Ground-state conditions that use the Hamiltonian: 8 electrons in 7 orbitals of the molecule NCC=C=S

The molecule C₃H₅NS (SMILES NCC=C=S, with its heavy atoms numbered from the left). Bond lengths in Å: C3–C4 1.29; C4–S 1.56; C2–H8 1.09. We keep 8 electrons in 7 delocalized RHF/6-31G orbitals, named by their main parts, and freeze the other 38. Filled in the mean field: 1 = σ(C2–H8), 2 = π(C3–C4) + p(S), 3 = π(C4–S), 4 = π(C3–C4) − p(S). Empty: 5 = π*(C4–S), 6 = π*(C3–C4), 7 = σ*(C2–H8).

H = Σ h_pq E_pq + ½ Σ (pq|rs)(E_pq E_rs − δ_qr E_ps), where E_pq = a_p†a_q + b_p†b_q, and a and b annihilate up and down electrons. Our bounds are for this finite model, defined by these rounded integrals, with h_pq = h_qp, (pq|rs) = (qp|rs) = (rs|pq) and all others zero. Repulsion integrals under 12 were replaced by their mean field. All energies are in millihartree.
h11 = −2381, h22 = −2481, h33 = −2419, h44 = −2214, h55 = −2260, h66 = −2100, h77 = −1483, h12 = −36, h13 = −18, h14 = −7, h15 = −13, h16 = 2, h17 = −79, h24 = −12, h26 = 163, h35 = −138, h46 = 52, h67 = 49
(11|11) = 663, (11|22) = 187, (11|33) = 144, (11|44) = 182, (11|55) = 171, (11|66) = 231, (11|77) = 620, (22|22) = 382, (22|33) = 336, (22|44) = 330, (22|55) = 384, (22|66) = 391, (22|77) = 184, (33|33) = 407, (33|44) = 316, (33|55) = 394, (33|66) = 303, (33|77) = 143, (44|44) = 338, (44|55) = 321, (44|66) = 331, (44|77) = 180, (55|55) = 480, (55|66) = 396, (55|77) = 170, (66|66) = 471, (66|77) = 228, (77|77) = 625
(17|17) = 152, (23|23) = 12, (24|24) = 102, (25|25) = 12, (26|26) = 88, (35|35) = 110, (46|46) = 80, (56|56) = 14
(11|12) = −54, (11|13) = 18, (11|14) = −39, (11|15) = 13, (11|16) = −25, (11|24) = 56, (11|26) = 22, (11|35) = 31, (11|46) = 54, (11|67) = 41, (22|12) = 22, (22|14) = 16, (22|17) = 14, (22|24) = 18, (22|26) = −58, (22|35) = 47, (22|46) = −21, (22|67) = −22, (33|12) = 17, (33|17) = 12, (33|24) = −50, (33|26) = −42, (33|35) = −17, (33|46) = −59, (33|67) = −15, (44|12) = 18, (44|14) = 14, (44|16) = 12, (44|17) = 13, (44|24) = −18, (44|67) = −19, (55|12) = 23, (55|14) = 15, (55|15) = −12, (55|17) = 16, (55|24) = 15, (55|26) = −83, (55|35) = 76, (55|46) = −41, (55|67) = −23, (66|12) = 26, (66|14) = 25, (66|16) = 16, (66|17) = 19, (66|24) = 86, (66|26) = −45, (66|35) = 87, (66|46) = 38, (66|47) = −15, (66|67) = −31, (77|12) = −49, (77|13) = 17, (77|14) = −35, (77|15) = 12, (77|16) = −24, (77|24) = 55, (77|26) = 21, (77|35) = 30, (77|46) = 52, (77|67) = 42
(16|17) = 19, (16|46) = 13, (17|27) = −19, (17|47) = −16, (17|67) = −15, (24|35) = 70, (24|46) = 66, (26|35) = −50, (26|46) = 47, (35|46) = 21

We want to raise a lower bound on the energy E of the lowest singlet by using that it is an eigenstate, and not just any state. The variational 2-RDM (two-electron reduced density matrix) lower bound, or bootstrap, is a semidefinite program. Its unknowns are the one- and two-body moments (expectation values), and it minimizes ⟨H⟩ under conditions that the true state meets. The moments that it finds, the minimizer, need not be those of any state. They can be taken real, and averaged over spin rotations. They obey the sum rules ⟨N⟩ = 8, ⟨E_pq N⟩ = 8⟨E_pq⟩ and ⟨S²⟩ = 0, with ⟨b_p†a_q S₊⟩ = 0 since S₊ = Σ a_p†b_p annihilates a singlet. The usual conditions are ⟨O†O⟩ ≥ 0 for every O that removes two electrons (the P condition), adds two (Q) or moves one (G), and each splits into a singlet and a triplet block by the spin of O. We first tried the removal, attachment and spin-flip conditions below on top of P, Q and G, with thresholds just under the exact ones, but together they closed under 1% of the gap. So, to give them more to do, we start with P and Q alone. At each step we try further conditions, going on to larger ones, up to a limit, if none gains much. We shortlist them by their results, and from that list keep the cheapest that gains at least half as much as the best.

For orbital 1, say, n1 = E11, m1 = 2 − n1, S1 is its spin, and z1, s1 and d1 project on zero, single and double occupation. A configuration lists the number of electrons in each orbital. The upper bound comes from a trial state, here the lowest singlet eigenvector, at −11514.550. Its main configurations, with their weights rounded down, are 2222000 92.5%, 2202200 2.0%, 2220020 1.3%, 2121020 1.0%, 0222002 0.71%, 2112110 0.70%. Numbers are computed in floating point unless they are called proved. Proved bounds are rounded outwards. Unproved energies and gains can be off by 1 in their last digit, as we round them so that they add up. Working uses the printed numbers, an expectation value given without working uses the unrounded moments, and a 0 may be a small number rounded.

If O takes the state into sectors whose energies are all at least E + Δ, then ⟨O†[H, O]⟩ ≥ Δ⟨O†O⟩. With O a combination of single annihilators (removal) or creators (attachment), this is a matrix condition on the two-body moments, as in the extended Koopmans theorem. For spin flips, O is a combination of the a_p†b_q, and we add the same inequality for O†, which cancels the three-body terms.

We need proved thresholds Δ. The trial state proves E ≤ −11514.549, and P, Q and G prove these bounds on the neighbouring sectors, all rounded outwards.
Removing an electron gives a doublet, at least −11217.952. So removal energies are at least −11217.952 − (−11514.549) ≥ 296.
Adding an electron gives a doublet, at least −11364.926. So attachment energies are at least −11364.926 − (−11514.549) ≥ 149.
Flipping a spin gives a triplet, at least −11397.874. So spin-flip energies are at least −11397.874 − (−11514.549) ≥ 116.

Step 1. P and Q give −11724.530, which leaves a gap of 209.980. We show a few of the moments, rounded, in units of 10⁻³. We mostly pick ones that differ a lot from the trial state's, or that a test below depends on.
moment | meaning | trial state | minimizer
m1 | holes in σ(C2–H8) | 17 | 984
n5 | electrons in π*(C4–S) | 56 | 1041
n7 | electrons in σ*(C2–H8) | 17 | 983
m1n7 | holes in σ(C2–H8) times electrons in σ*(C2–H8) | 32 | 1942
E62 | an electron from orbital 2 to π*(C3–C4) | −3 | 34
E64 | an electron from orbital 4 to π*(C3–C4) | 3 | −26
E71n5 | an electron from σ(C2–H8) to σ*(C2–H8), times electrons in π*(C4–S) | 0 | 283
Against the trial state, the minimizer changes the terms of H that move no electrons by +730.36. Among the others, it saves most on moving an electron from orbital 2 to π*(C3–C4) (−315.99), then an electron from orbital 4 to π*(C3–C4) (−241.36), then an electron from orbital 2 to orbital 4 (−108.47).
With K = n5 + n6 + n7 electrons excited, ⟨K(K − 1)⟩/⟨K⟩ would be 1 for double excitations alone. It is 1.08 in the trial state and 2.32 in the minimizer, whose excitations come in larger bunches.

The largest Δ at which each condition holds in the trial state is 336 for removal, 165 for attachment and 151 for spin flips, and in the minimizer 341, 147 and 3. That leaves out the eigenvectors of the right-hand side's matrix with eigenvalues under 0.0001.

At each step we search separately for broken removal, attachment and spin-flip inequalities, and reserve up to two numbered tests for them in this step, and up to one in each later step, even if other kinds of test promise more. To find the other numbered tests, we scan thousands of simple inequalities at the minimizer, and pick a few that it breaks, favouring short ones with a large estimated gain.

(1) This tests the energy of flipping a spin in σ*(C2–H8), with O = a7†b7. We write out the commutator's largest terms, with the moments as plain numbers, and add the others last.
⟨[O†, [H, O]]⟩ = ⟨15 E74n6 − 19 E76m4 + 31 n6E76 − 42 E76n7 + (76/3) E21n7 − 16 E71n5 + 20 E61n7 + …⟩ = 15(1.2924) − 19(−0.2887) + 31(−0.1637) − 42(−0.1162) + (76/3)(0.1799) − 16(0.2832) + 20(−0.2194) + 14.18 ≈ 34.5
⟨O†O + OO†⟩ = ⟨n7 − 2 d7⟩ = 0.9668
With Δ = 116, ⟨[O†, [H, O]]⟩ − Δ⟨O†O + OO†⟩ = 34.5 − 116(0.9668) ≈ −77.65, which is impossible. The trial state gives 0.53.

(2) X = m1 − n7, or 2 less the electrons in σ(C2–H8) and σ*(C2–H8), takes integer values, so X² ≥ X.
⟨X⟩ = ⟨m1 − n7⟩ = 984 − 983 = 1
⟨X²⟩ = ⟨m1 + n7 + 2 z1 + 2 d7 − 2 m1n7⟩ = 984 + 983 + 2(14) + 2(8) − 2(1942) = −1873
⟨½X(X − 1)⟩ = ½(−1873) − ½(1) = −937, which is impossible. The trial state gives 0.6.

Erdahl's T2 condition is ⟨O†O + OO†⟩ ≥ 0 for any sum O of products of a creator followed by two annihilators. The three-body terms cancel. T2′ extends T2 by letting each of its two squares add its own single annihilators, on any of the same orbitals, to O. Three sets in braces give the orbitals for each of O's three factors.
A condition's cost is its number of Lagrange multipliers: one for an equation or inequality, and r(r + 1)/2 for each spin block with r rows, which makes 3724 for P, Q and G. Its least eigenvalue is that of its matrix at the current minimizer, in the moments' units, with a row for each distinct product of operators. Its gain is the rise in the bound when we add it and solve again.
To search for good orbitals for a type of condition, we estimate the gains of many choices, solve with up to three of the most promising, and list the best. Other candidates may just take the orbitals of a numbered test. In all we solve with 9 conditions, and list 8.
condition | cost | least eigenvalue | gain
(1) alone | 1 | – | 71.361
(2) alone | 1 | – | 108.509
attachment energies ≥ 149 | 28 | – | 0.014
removal energies ≥ 296 | 28 | – | 0.000
T2′ on {7}†{3,5}{2,4,6} | 321 | −957 | 118.224
triplet G | 1225 | −918 | 124.263
singlet G | 1225 | −1938 | 204.808
spin-flip energies ≥ 116 | 1225 | – | 100.525
We keep (2) alone, and the gap falls to 101.471.

Step 2.
moment | meaning | trial state | minimizer
m3 | holes in π(C4–S) | 56 | 160
n5 | electrons in π*(C4–S) | 56 | 266
z3 | π(C4–S) empty | 22 | 111
m2n5 | holes in orbital 2 times electrons in π*(C4–S) | 11 | 315
E62E53 | electrons from orbital 2 to π*(C3–C4) and from π(C4–S) to π*(C4–S) | 162 | 683
⟨K(K − 1)⟩/⟨K⟩ is 2.99, against 1.08 in the trial state.

(3) This tests the energy of adding an electron to π(C4–S) and π*(C4–S), with O = 2 a3† − a5†.
⟨O†[H, O]⟩ = ⟨818 m3n5 − 1221 m3 − 1662 z3 + 156 − 216 E53² + 519 m3n6 − 613 m2m3 + …⟩ = 818(0.2994) − 1221(0.1605) − 1662(0.1113) + 156 − 216(−0.612) + 519(0.2469) − 613(0.1919) + (−2.13) ≈ 160.53
⟨O†O⟩ = ⟨1 + 2 m3 − ½ n5 + 2 E53⟩ = 1.3896
With Δ = 149, ⟨O†[H, O]⟩ − Δ⟨O†O⟩ = 160.53 − 149(1.3896) ≈ −46.52, which is impossible. The trial state gives 23.05. Mixing in 46.52/69.57 ≈ 67% of the trial state would repair it, so alone it can close at most that much of the gap.

(4) The spin of π(C4–S) can't pair fully with π*(C4–S) and π*(C3–C4) at once. They have spin j ≤ 1, and its product with a spin ½ is at least −(j + 1)/2. So S3·(S5 + S6) ≥ −s3.
⟨s3 + S3·S5 + S3·S6⟩ = −62 + (−15) + 12 = −65, which is impossible. The trial state gives 2.8.

We can ask that a few orbitals have a positive reduced density matrix, with only the electron numbers and spins that the other orbitals can complete. Its higher moments are new unknowns, shared with any other condition on those orbitals. The stability condition is ⟨[O†, [H, O]]⟩ ≥ 0 for every combination O of the E_pq, which keeps N and S and so can't lower the energy. A density matrix has a row for each allowed state. Higher moments are chosen to make the least eigenvalue as large as possible, even where kept conditions share them.
condition | cost | least eigenvalue | gain
(3) alone | 1 | – | 1.924
removal energies ≥ 296 | 28 | – | 0.000
attachment energies ≥ 149 | 28 | – | 1.944
T2′ on {3}†{4}{3,5} | 58 | −67 | 3.973
density matrix of {3,5,6} | 105 | −6.9 | 16.524
(4) for every choice of orbitals | 105 | – | 3.393
triplet G | 1225 | −85 | 24.661
singlet G | 1225 | −335 | 96.299
stability condition | 1225 | – | 0.000
spin-flip energies ≥ 116 | 1225 | – | 0.154
The last addition has raised the gain of attachment energies ≥ 149 from 0.014 to 1.944. We keep singlet G, and the gap falls to 5.172.

Step 3. The unit is now 10⁻⁴.
moment | meaning | trial state | minimizer
d6 | π*(C3–C4) doubly occupied | 333 | 372
m4n5 | holes in orbital 4 times electrons in π*(C4–S) | 48 | 377
n5n7 | electrons in π*(C4–S) times electrons in σ*(C2–H8) | 9 | 292
S4·S6 | spin correlation of orbital 4 and π*(C3–C4) | −19 | −60
E53² | a pair from π(C4–S) to π*(C4–S) | −2849 | −3223
⟨K(K − 1)⟩/⟨K⟩ is 2.06, against 1.08 in the trial state.

(5) An odd number of electrons in orbital 2 leaves a net spin. With Y = m2 − 1 and T = S2 + 2 S4 + 2 S6, Y + 2Tz is odd, so its square is at least 1, and averaging over rotations gives 3Y² + 4T² ≥ 3.
⟨Y²⟩ = ⟨1 − m2 + 2 z2⟩ = 10000 − 367 + 2(126) = 9885
⟨T²⟩ = ⟨¾ s2 + 3 s4 + 3 s6 + 4 S2·S4 + 4 S2·S6 + 8 S4·S6⟩ = ¾(115) + 3(72) + 3(−18) + 4(−82) + 4(−61) + 8(−60) ≈ −804
⟨3Y² + 4T² − 3⟩ = 3(9885) + 4(−804) − 30000 = −3561, which is impossible. The trial state gives 149.

We solve with 9 conditions, and list 7.
condition | cost | least eigenvalue | gain
(5) alone | 1 | – | 0.645
removal energies ≥ 296 | 28 | – | 0.000
attachment energies ≥ 149 | 28 | – | 0.000
(5) for every choice of orbitals | 105 | – | 1.243
T2′ on {2,4,6}†{4}{2,4,6} | 252 | −142 | 1.271
triplet G | 1225 | −203 | 2.780
spin-flip energies ≥ 116 | 1225 | – | 0.002
We keep triplet G, and the gap falls to 2.392.

Step 4.
moment | meaning | trial state | minimizer
m1n5 | holes in σ(C2–H8) times electrons in π*(C4–S) | 10 | 251
n5n7 | electrons in π*(C4–S) times electrons in σ*(C2–H8) | 9 | 269
n6n7 | electrons in π*(C3–C4) times electrons in σ*(C2–H8) | 16 | 150
E62² | a pair from orbital 2 to π*(C3–C4) | −1645 | −1795
E76n5 | an electron from π*(C3–C4) to σ*(C2–H8), times electrons in π*(C4–S) | 0 | 136
Against the trial state, the minimizer changes the terms of H that move no electrons by +4.62. Among the others, it saves most on moving a pair from orbital 2 to π*(C3–C4) (−1.32), then two electrons from orbital 2 and π(C4–S) to π*(C4–S) and π*(C3–C4) (−0.88), then a pair from π(C4–S) to π*(C4–S) (−0.77).
⟨K(K − 1)⟩/⟨K⟩ is 1.70, against 1.08 in the trial state.

(6) This tests the amplitude for moving a pair from σ(C2–H8) to σ*(C2–H8) with the T2 operators u = E67a1, v = n7a1, w = n5a1 and x = E17a7, writing (u,v) for ⟨u†v + vu†⟩.
(u,u) = ⟨n7 + ½ m1n6 − ½ m1n7 − ½ n6n7 − 2 S6·S7⟩ = 180 + ½(113) − ½(343) − ½(150) − 2(7) = −24, which is already impossible
(v,v) = ⟨n7 + 2 d7⟩ = 180 + 2(88) = 356
(w,w) = ⟨n5 + 2 d5⟩ = 640 + 2(256) = 1152
(x,x) = ⟨1 − ½ m1 − n7 + d7 + ½ m1n7⟩ = 10000 − ½(182) − 180 + 88 + ½(343) = 9988.5
(u,v) = ⟨E76n7 + ½ E76m1⟩ = 20 + ½(37) = 38.5
(u,w) = ⟨E76n5⟩ = 136
(u,x) = ⟨−E61E71⟩ = 277
(v,w) = ⟨n5n7⟩ = 269
(v,x) = ⟨−E71²⟩ = 1769
(w,x) = 0
For O = 11u + 5v − 2w − x, (O,O) = 121(−24) + 25(356) + 4(1152) + 9988.5 + 110(38.5) − 44(136) − 22(277) − 20(269) − 10(1769) + 4(0) = −10320.5, which is impossible. The trial state gives 6223. So alone it can close at most 10320.5/16543.5 ≈ 62% of the gap.

T1 is like T2, but for products of three annihilators. Braces limit O to some orbitals.
We solve with 29 conditions, and list 12. From a long list like this one we also drop some at random, but never the best of all.
condition | cost | least eigenvalue | gain
(6) alone | 1 | – | 0.131
(6) with any coefficients | 10 | −73 | 0.183
removal energies ≥ 296 | 28 | – | 0.000
attachment energies ≥ 149 | 28 | – | 0.000
T2′ on {2,4,6}†{4}{2,4,6} | 252 | −11 | 0.084
density matrices of {1,6,7}, {2,4,6} and {4,6,7} | 315 | −2.9 | 0.599
T1 on {1,7}{1,2,4}{1,3,6} | 513 | −34 | 0.664
T2 on {2,5,6}†{2,7}{1,4,6} | 837 | −22 | 0.442
T1 on {1,2,4,6,7} | 875 | −23 | 0.929
spin-flip energies ≥ 116 | 1225 | – | 0.000
T2 on {2,4,6}†{1,4,6}{2,6,7} | 1626 | −27 | 0.718
density matrices of {1,2,4,6} and {1,2,6,7} | 1804 | −1.1 | 1.188
The last addition has cut the gain of T2′ on {2,4,6}†{4}{2,4,6} from 1.271 to 0.084. We keep the density matrices of {1,6,7}, {2,4,6} and {4,6,7}, and the gap falls to 1.793.

Step 5.
moment | meaning | trial state | minimizer
d7 | σ*(C2–H8) doubly occupied | 82 | 86
m1n5 | holes in σ(C2–H8) times electrons in π*(C4–S) | 10 | 258
n5n7 | electrons in π*(C4–S) times electrons in σ*(C2–H8) | 9 | 262
S3·S7 | spin correlation of π(C4–S) and σ*(C2–H8) | 0 | 14
E62² | a pair from orbital 2 to π*(C3–C4) | −1645 | −1771
⟨K(K − 1)⟩/⟨K⟩ is 1.56, against 1.08 in the trial state.

(7) The spin of π(C4–S) can couple to σ*(C2–H8) only while that holds one electron, and S3·S7 is −¾ in a singlet and ¼ in a triplet. So S3·S7 ≤ ¼ s7.
⟨¼ s7 − S3·S7⟩ = ¼(8) − 14 = −12, which is impossible. The trial state gives 0.9.

We solve with 10 conditions, and list 8.
condition | cost | least eigenvalue | gain
(7) alone | 1 | – | 0.010
removal energies ≥ 296 | 28 | – | 0.000
attachment energies ≥ 149 | 28 | – | 0.000
(7) for every choice of orbitals | 42 | – | 0.014
spin-flip energies ≥ 116 | 1225 | – | 0.000
density matrices of {1,2,4,6} and {1,2,6,7} | 1804 | −0.50 | 0.620
density matrices of {1,2,4,5} and {1,2,4,6} | 1804 | −1.3 | 0.580
T2′ on {5,6}†{1,7}{2,3,4,5,6,7} | 2083 | −36 | 0.331
We keep the density matrices of {1,2,4,6} and {1,2,6,7}, and the gap falls to 1.173.

How much does the threshold matter? The least spin-flip energy, from the sectors' lowest eigenvalues, is 145.5. We impose the spin-flip condition with several thresholds, valid or not.
Δ | bound at the start | with our other additions
66 | −11639.418 | −11515.723
116 | −11624.005 | −11515.723
155 | −11611.203 | −11515.695
200 | −11561.726 | over 100 above the trial state
250 | over 100 above the trial state | over 100 above the trial state
From Δ = 200 on, a result lies above the trial state's −11514.550. So a threshold that is only guessed can give a false bound.

Our five additions cost 4570. Leaving out each addition in turn would lose 0.000, 55.156, 0.251, 0.031 and 0.620. So (2) could now be dropped. For comparison, P, Q and G leave 2.392 alone, or 0.044 with all of T2′.

For the conditions that we kept, the Lagrange multipliers write H as a constant plus terms with nonnegative expectation values (a sum-of-squares certificate, too long to print). Rounding them and the trial state, checking in exact arithmetic and rounding the result outwards proves −11515.724 ≤ E ≤ −11514.549.
Evaluating the certificate in the trial state shows where the remaining gap is, rounded so as to add up: 0.062 in P, 0.202 in Q, 0.639 in singlet G, 0.111 in triplet G, 0.043 in the density matrices of {1,6,7}, {2,4,6} and {4,6,7} and 0.116 in the density matrices of {1,2,4,6} and {1,2,6,7}. The other condition has under 0.001.